Bounds from concavity in the mass-imbalanced Hubbard model on a chain with pentagons and four sites per cell at n = 3/2

Spin-½ electrons move on an infinite one-dimensional lattice with sites A, B, C and D in each cell. Each cell's bonds, with the far end's cell offset in brackets, are of four types:
  α: A–B
  β: A–C
  γ: B–D, D–B(1)
  δ: B–C(1), C–B(1)
Coordination numbers are 2 for A and D, 5 for B, and 3 for C.

  H = Σ_bonds [−t↑ T↑_ij − t↓ T↓_ij] + Σ_sites U d_i,

with T↑_ij = c†_i↑ c_j↑ + h.c., T↓_ij = c†_i↓ c_j↓ + h.c., n_i = n_i↑ + n_i↓ and d_i = n_i↑ n_i↓. Here t↑ = 1, t↓ = 0.2 and U = 6. There are n = 3/2 electrons per site, or 6 per cell, with any magnetization, and e is the ground-state energy per site. What do energy bounds at other values of U prove about w = ⟨∂H/∂U⟩ per site, in any ground state at U = 6?

Bounds on e and w are rounded outwards (lower ones down, upper ones up). Gaps come from the printed numbers.

Here w = 0.25⟨d_i on A⟩ + 0.25⟨d_i on B⟩ + 0.25⟨d_i on C⟩ + 0.25⟨d_i on D⟩, averaged over equivalent terms. The ground state at U = 6 is a trial state at any other U, so e(U) ≤ e(6) + (U − 6)w. A lower bound at a larger U therefore limits w from below, and one at a smaller U from above.

Lower bounds come from Anderson's argument. In a symmetry-averaged state equivalent terms have equal means, so one cell of H − μ Σ n_i has the same mean as any cluster operator h with the same total coefficient for each type of term. That mean is at least the lowest level of h over all particle numbers, or the sum of these if several clusters share h. The coefficients are optimized on the sites A0 B0 C0 D0 (I) and A0 B0 D0 C1 (II), and then on B0 D0 A1 B1 C1 D1 B2, there with T_ij and S_i·S_j allowed on further pairs (T_ij = Σ_σ (c†_iσ c_jσ + h.c.) and S_i the spin at i), in 2 s a point. Sites are named by position, so B1 is site B of cell 1. Upper bounds are from matrix-product states of bond dimension up to 56. The gap between the two is given relative to the energy that the upper bound gains over uncorrelated sites, filled at random so as to minimize just the on-site terms.

At U = 6, with sites numbered from 1 as listed, the coefficients on four sites, at μ = 6, round to
  h on I = −0.08 T↓_12 − 0.2 T↓_13 − 0.26 T↑_12 − T↑_13 + 3 d_1 + 3 d_2 + 3 d_3 + 3 d_4 − 3 n_1 − 3 n_2 − 3 n_3 − 3 n_4.
  h on II = −0.12 T↓_12 − 0.4 T↓_23 − 0.4 T↓_24 − 0.74 T↑_12 − 2 T↑_23 − 2 T↑_24 + 3 d_1 + 3 d_2 + 3 d_4 + 3 d_3 − 3 n_1 − 3 n_2 − 3 n_4 − 3 n_3.
With 0, 1, 2, … electrons the lowest levels are about 0.00, −4.03, −7.03, −10.03, −12.43, −13.033, −13.033, −13.033, −12.00 on I; 0.00, −5.92, −8.92, −11.92, −14.08, −14.924, −14.924, −14.924, −12.00 on II. The proved minima give e ≥ [−13.0333 − 14.9237 + 6 × 6]/4 ≥ 2.010.

At U = 12, the coefficients on four sites, at μ = 12, round to
  h on I = −0.08 T↓_12 − 0.2 T↓_13 − 0.26 T↑_12 − T↑_13 + 6 d_1 + 6 d_2 + 6 d_3 + 6 d_4 − 6 n_1 − 6 n_2 − 6 n_3 − 6 n_4.
  h on II = −0.12 T↓_12 − 0.4 T↓_23 − 0.4 T↓_24 − 0.74 T↑_12 − 2 T↑_23 − 2 T↑_24 + 6 d_1 + 6 d_2 + 6 d_4 + 6 d_3 − 6 n_1 − 6 n_2 − 6 n_4 − 6 n_3.
The levels are about 0.00, −7.03, −13.03, −19.03, −24.24, −25.033, −25.033, −25.033, −24.00 on I; 0.00, −8.92, −14.92, −20.92, −25.37, −26.924, −26.924, −26.924, −24.00 on II. The proved minima give e ≥ [−25.0333 − 26.9237 + 12 × 6]/4 ≥ 5.010.

The table's other lower bounds, including all those on 7 sites, come from separate certificates that are not shown. Unless stated otherwise, what follows uses the better lower bound in each row.
U | lower bound, 4 sites | lower bound, 7 sites | upper bound | uncorrelated sites | gap
0 | −1.068 | −0.916 | – | – | –
1.5 | −0.258 | −0.111 | – | – | –
3 | 0.509 | 0.652 | 0.921 | 1.500 | 46%
4.5 | 1.260 | 1.402 | – | – | –
6 | 2.010 | 2.152 | 2.452 | 3.000 | 55%
9 | 3.510 | 3.652 | – | – | –
12 | 5.010 | 5.152 | 5.473 | 6.000 | 61%
18 | 8.010 | 8.152 | – | – | –
24 | 11.010 | 11.152 | – | – | –

The chords from U = 6 are:
  to 0: w ≤ (2.452 + 0.916)/6 ≤ 0.562
  to 1.5: w ≤ (2.452 + 0.111)/4.5 ≤ 0.570
  to 3: w ≤ (2.452 − 0.652)/3 ≤ 0.600
  to 4.5: w ≤ (2.452 − 1.402)/1.5 ≤ 0.700
  to 9: w ≥ (3.652 − 2.452)/3 ≥ 0.400
  to 12: w ≥ (5.152 − 2.452)/6 ≥ 0.450
  to 18: w ≥ (8.152 − 2.452)/12 ≥ 0.475
  to 24: w ≥ (11.152 − 2.452)/18 ≥ 0.483
So 0.483 ≤ w ≤ 0.562, from U = 24 and 0. The trial state has 0.506 (uncertified). With four sites the range is 0.475 to 0.587. The short chord to 9 is not the best, and over so small a step the gap 0.3 amounts to 0.10 in w.

At U = 3 the best chords go to 24 and 0: w ≥ (11.152 − 0.921)/21 ≥ 0.487 and w ≤ (0.921 + 0.916)/3 ≤ 0.613, against 0.518 in the trial state.
At U = 12 the best chords go to 24 and 1.5: w ≥ (11.152 − 5.473)/12 ≥ 0.473 and w ≤ (5.473 + 0.111)/10.5 ≤ 0.532, against 0.502 in the trial state.
These two ranges overlap, so they do not prove that w changes at all. Concavity also fills in the table: e(7.5) is at least the average of 2.152 and 3.652, so at least 2.902, and at most 2.452 + 1.5 × (0.562) ≤ 3.295.